Order of two Bloch levels at X in a tetragonal lattice with space group P4₃

A particle in the infinite continuum has H = −∇² + V, with

V = −0.2 C₁ + 0.1 C₂
C₁ = sin x cos z − sin y sin z
C₂ = sin(x + y) cos z + sin(x − y) sin z

The coordinates are the phases bᵢ·r of the cell's reciprocal basis, so ∇² = ∂x² + ∂y² + 0.75∂z², with energies in units of ħ²b₁²/2m. Reciprocal vectors G = (h, j, l) have integer entries, and |G|² = h² + j² + 0.75l².

At Bloch vector k = (1/2, 0, 0), sector A is even under (x, y, z) → (−x, −y, z + π). Sector B is odd under (−x, −y, z + π). Bound their lowest levels, E_A and E_B, and Δ = E_B − E_A.

Bounds are rounded outwards (lower ones down, upper ones up), and each term in a sum's upper bound is rounded up. Percentages and bounds on Δ come from the printed numbers.

Term by term V ≥ −(0.2×2 + 0.1×2) = −0.6, and subdividing the cell proves V ≥ v = −0.345.

Sector A has symmetrized waves of kinetic energy 0.25, 1, 1, …, of which eight are needed.

function | kinetic energy t | mean square
f₁ = cos(x/2) | 0.25 | 1/2
f₂ = sin(x/2) cos z | 1 | 1/4
f₃ = sin(x/2 + y) sin z | 2 | 1/4
f₄ = sin(x/2 + y) cos z | 2 | 1/4
f₅ = sin(x/2 − y) sin z | 2 | 1/4
f₆ = sin(3x/2) cos z | 3 | 1/4
f₇ = sin(3x/2 + y) cos z | 4 | 1/4
f₈ = sin(3x/2 − y) sin z | 4 | 1/4

C₁f₁ = (1/2) f₂ − (1/2) f₃ + (1/2) f₅ + (1/2) f₆
C₂f₁ = (1/2) f₄ + (1/2) f₅ + (1/2) f₇ + (1/2) f₈
Vf₁ = −0.1 f₂ + 0.1 f₃ + 0.05 f₄ − 0.05 f₅ − 0.1 f₆ + 0.05 f₇ + 0.05 f₈

So f₁ has energy θ = 0.25, and squared couplings (after normalization) w₂ = 0.1²/2 = 0.005, w₃ = 0.1²/2 = 0.005, w₄ = 0.05²/2 = 0.00125, w₅ = 0.05²/2 = 0.00125, w₆ = 0.1²/2 = 0.005, w₇ = 0.05²/2 = 0.00125 and w₈ = 0.05²/2 = 0.00125. Orthogonal to f₁, H ≥ t + v ≥ 1 − 0.345 = 0.655. By the Schur complement, any E below 0.655 with Σ w/(t + v − E) ≤ θ − E is a lower bound. At E = 0.23 the sum is 0.005/0.425 + 0.0075/1.425 + 0.005/2.425 + 0.0025/3.425 ≤ 0.0118 + 0.0053 + 0.0021 + 0.0008 = 0.0200, and θ − E = 0.02, so E_A ≥ 0.23. Temple's inequality, with variance Σw = 0.02 and the second level at least 0.655, gives 0.25 − 0.02/0.405 ≥ 0.200. V averages 0 in f₂, so f₁ + u f₂ has energy (0.25 − 0.1 u + 0.5 u²)/(1 + 0.5 u²), and u = 0.13 gives E_A ≤ 0.244.

Sector B starts at t = 0.25, 1, 1, …, of which eight are needed.

function | t | mean square
g₁ = sin(x/2) | 0.25 | 1/2
g₂ = cos(x/2) cos z | 1 | 1/4
g₃ = cos(x/2 + y) cos z | 2 | 1/4
g₄ = cos(x/2 + y) sin z | 2 | 1/4
g₅ = cos(x/2 − y) sin z | 2 | 1/4
g₆ = cos(3x/2) cos z | 3 | 1/4
g₇ = cos(3x/2 + y) cos z | 4 | 1/4
g₈ = cos(3x/2 − y) sin z | 4 | 1/4

C₁g₁ = (1/2) g₂ + (1/2) g₄ − (1/2) g₅ − (1/2) g₆
C₂g₁ = (1/2) g₃ + (1/2) g₅ − (1/2) g₇ − (1/2) g₈
Vg₁ = −0.1 g₂ + 0.05 g₃ − 0.1 g₄ + 0.15 g₅ + 0.1 g₆ − 0.05 g₇ − 0.05 g₈

Here θ = 0.25, and w₂ = 0.1²/2 = 0.005, w₃ = 0.05²/2 = 0.00125, w₄ = 0.1²/2 = 0.005, w₅ = 0.15²/2 = 0.01125, w₆ = 0.1²/2 = 0.005, w₇ = 0.05²/2 = 0.00125 and w₈ = 0.05²/2 = 0.00125. E must stay below 1 − 0.345 = 0.655. At E = 0.223 the sum is 0.005/0.432 + 0.0175/1.432 + 0.005/2.432 + 0.0025/3.432 ≤ 0.0116 + 0.0123 + 0.0021 + 0.0008 = 0.0268, and θ − E = 0.027, so E_B ≥ 0.223. Temple's inequality, with variance Σw = 0.03, gives 0.25 − 0.03/0.405 ≥ 0.175. V averages 0 in g₂, so g₁ + u g₂ has energy (0.25 − 0.1 u + 0.5 u²)/(1 + 0.5 u²), and u = 0.13 gives E_B ≤ 0.244.

So far −0.021 ≤ Δ ≤ 0.014, which leaves the order open. Now let P project on a sector's n functions of least kinetic energy, listed above or not. Ritz's upper bound ignores the rest. Schur's lower bound keeps the couplings to them, but lowers V to −0.345 among them. Aronszajn's lowers W = V + 0.345 ≥ 0 to WP(PWP)⁻¹PW, and also bounds the second level, which Temple's inequality needs.

sector | n | Ritz (upper) | Schur | Aronszajn | Temple | (upper − best lower)/splitting | time
A | 1 | 0.250 | 0.230 | 0.231 | 0.200 | 341% | 5 ms
A | 3 | 0.2434 | 0.2352 | 0.2355 | 0.2183 | 142% | 3 ms
A | 9 | 0.2392 | 0.2362 | 0.2363 | 0.2281 | 52% | 5 ms
A | 20 | 0.236651 | 0.236605 | 0.236606 | 0.236384 | 0.81% | 7 ms
A | 47 | 0.2366111 | 0.2366088 | 0.2366088 | 0.2365868 | 0.041% | 13 ms
A | 106 | 0.23660897 | 0.23660895 | 0.23660895 | 0.23660877 | 0.00036% | 35 ms
B | 1 | 0.250 | 0.223 | 0.225 | 0.175 | 449% | 4 ms
B | 3 | 0.244 | 0.228 | 0.229 | 0.203 | 269% | 5 ms
B | 9 | 0.2336 | 0.2307 | 0.2307 | 0.2230 | 52% | 4 ms
B | 20 | 0.231097 | 0.231031 | 0.231033 | 0.230702 | 1.1% | 8 ms
B | 47 | 0.2310422 | 0.2310364 | 0.2310364 | 0.2309862 | 0.10% | 14 ms
B | 106 | 0.23103671 | 0.23103668 | 0.23103668 | 0.23103647 | 0.00054% | 40 ms

Hence −0.00557229 ≤ Δ ≤ −0.00557224, and B is lower. Among all the levels at this k (uncertified), E_A is band 2 and E_B is band 1.

First-order perturbation theory gives Δ = 0, missing the splitting. Second order gives 0.25 − 0.005/0.75 − 0.0075/1.75 − 0.005/2.75 − 0.0025/3.75 ≈ 0.2365628 for A, which is provably too low, by about 0.83% of |Δ|. For B it gives 0.25 − 0.005/0.75 − 0.0175/1.75 − 0.005/2.75 − 0.0025/3.75 ≈ 0.2308485, which is provably too low, by about 3.4% of |Δ|.

Against E_B ≈ 0.231037, at n = 9 the Ritz value, 0.233557, is 0.002520 too high and the Schur bound, 0.230715, is 0.000322 too low. The omitted part of the state has mean kinetic energy 3.2 and mean potential −0.01 (uncertified), where the bound assumes −0.345. Giving every omitted function the least of their kinetic energies, 2.25, makes the Schur bound 0.228954, which multiplies its error by 6.5. Using the floor −0.6 instead makes the Schur bound 0.230410, which multiplies its error by 1.9.